Two biased qubits with XX coupling, and one mode with tilted coupling

With Pauli matrices X, Y, Z and an untruncated oscillator a, in units of a's quantum,
H = 0.5(X₁ + X₂) + 1.5Z₁ + 3Z₂ + 0.5X₁X₂ + a†a + (0.6(X₁ + X₂) + 0.3(Z₁ + Z₂))(a + a†).
Bound the ground energy E from below, by sums of squares and by constraints on the ground state's moments.

Bounds are rounded outwards (lower ones down, upper ones up). Gaps and percentages come from the printed numbers.

H is real. A Ritz state with up to 16 quanta gives E ≤ −5.61940217, which is S ≈ 0.993 below the uncoupled level at −4.626. Dropping the square A†A with A = 0.6(X₁ + X₂) + 0.3(Z₁ + Z₂) + a leaves −0.9 + 0.5(X₁ + X₂) + 1.5Z₁ + 3Z₂ − 0.22X₁X₂ − 0.36(X₁Z₂ + Z₁X₂) − 0.18Z₁Z₂, so E ≥ −5.9126, a gap of 0.30 S.

Any other squares A†A may be dropped too, if what remains acts on the qubits alone. Letting A combine a, a† and qubit operators of the same symmetry gives −5.6241, closing 98% of that gap. Further terms in A, the best pair first, with the runners-up in brackets:
X₁a and X₁a†: −5.61978, 99.9% closed (in their place, the pair with X₂a would reach about −5.62024 and that with X₁X₂a −5.62153).

Pruned and rounded, such a certificate is H = R + Σ Qᵢⱼvᵢ†vⱼ, with Q positive semidefinite and given by its lower triangle:
v = (X₁, iY₁, Z₁, X₂, iY₂, Z₂, a, a†),
Q = [0.714; −0.544, 0.523; −0.058, 0.209, 0.272; 0.669, −0.512, −0.146, 1.349; −0.533, 0.461, 0.219, −1.231, 1.167; 0.048, 0.089, 0.21, −0.118, 0.192, 0.187; 0.488, −0.114, 0.365, 0.408, −0.186, 0.346, 0.963; 0.112, −0.114, −0.065, 0.192, −0.186, −0.046, 0, 0.037].
Expanding reproduces H's terms with oscillators, here up to adjoints:
X₁a: 0.488 + 0.112 = 0.6
Z₁a: 0.365 − 0.065 = 0.3
X₂a: 0.408 + 0.192 = 0.6
Z₂a: 0.346 − 0.046 = 0.3
a†a: 0.963 + 0.037 = 1
iY₁a: 0.114 − 0.114 = 0
iY₂a: 0.186 − 0.186 = 0
What remains is R = −4.249 + 0.082X₁ + 0.412Z₁ + 0.116X₂ + 0.538Z₂ − 0.838X₁X₂ − 0.096X₁Z₂ − 0.922Y₁Y₂ + 0.292Z₁X₂ − 0.42Z₁Z₂, whose lowest eigenvalue gives E ≥ −5.639. This short version closes 93% of the first gap.

Allowing every A that is linear in the oscillator is the same as minimizing ⟨H⟩ over moments of degree 2 with all ⟨A†A⟩ ≥ 0, and gives −5.61940222. An eigenstate also has ⟨[H, O]⟩ = 0.
A ground state has ⟨O†[H, O]⟩ ≥ 0 as well, since O cannot lower its energy. One case limits the fourth moment:
O = a²: ⟨1.2(X₁a†²a + X₂a†²a) + 0.6(Z₁a†²a + Z₂a†²a) + 2a†²a²⟩ ≤ 0.

In the table O runs over the products whose commutator fits the degree, and ⟨Oᵢ†[H, Oⱼ]⟩ is a positive matrix. A row keeps the bound from a subset of its constraints if that came out higher.
constraints | moments | lower bound | gap/S | time
degree 2: squares | 51 | −5.61940222 | 5.0e-8 | 20 ms
and [H, O] | 51 | −5.61940219* | 2.0e-8 | 20 ms
and O†[H, O] | 51 | −5.61940219* | 2.0e-8 | 30 ms
degree 4: squares alone | 125 | −5.61940222 | 5.0e-8 | 20 ms
and O†[H, O] for O = a² | 125 | −5.61940221 | 4.0e-8 | 30 ms
and [H, O] | 125 | −5.61940219* | 2.0e-8 | 30 ms
and O†[H, O] | 125 | −5.61940219* | 2.0e-8 | 0.1 s
*Proved, but the solver was too inaccurate to tell whether these constraints give more.
Squares of degree 4 alone gain nothing, as their quartic terms cannot cancel. The solver's residuals are bounded with the ground state's ‖aᵏψ‖ ≤ 1.8ᵏ, which follows from taking those powers for O. Maximizing ⟨H⟩ under the last row's constraints gives E ≤ −5.6194020 with no trial state.

With ⟨H⟩ held below the Ritz bound, the sixth row encloses these moments of the equal mixture of ground states:
moment | first row's optimum (uncertified) | proved
⟨X₁⟩ | −0.576 | [−0.5761, −0.5759]
⟨Z₁⟩ | −0.809 | [−0.8093, −0.8092]
⟨X₂⟩ | −0.367 | [−0.3674, −0.3673]
⟨Z₂⟩ | −0.923 | [−0.9231, −0.9230]
⟨X₁X₂⟩ | 0.177 | [0.1766, 0.1767]
⟨X₁a⟩ | −0.668 | [−0.6680, −0.6679]
⟨Z₁a⟩ | −0.851 | [−0.8510, −0.8509]
⟨X₂a⟩ | −0.447 | [−0.4467, −0.4466]
⟨Z₂a⟩ | −0.985 | [−0.9847, −0.9846]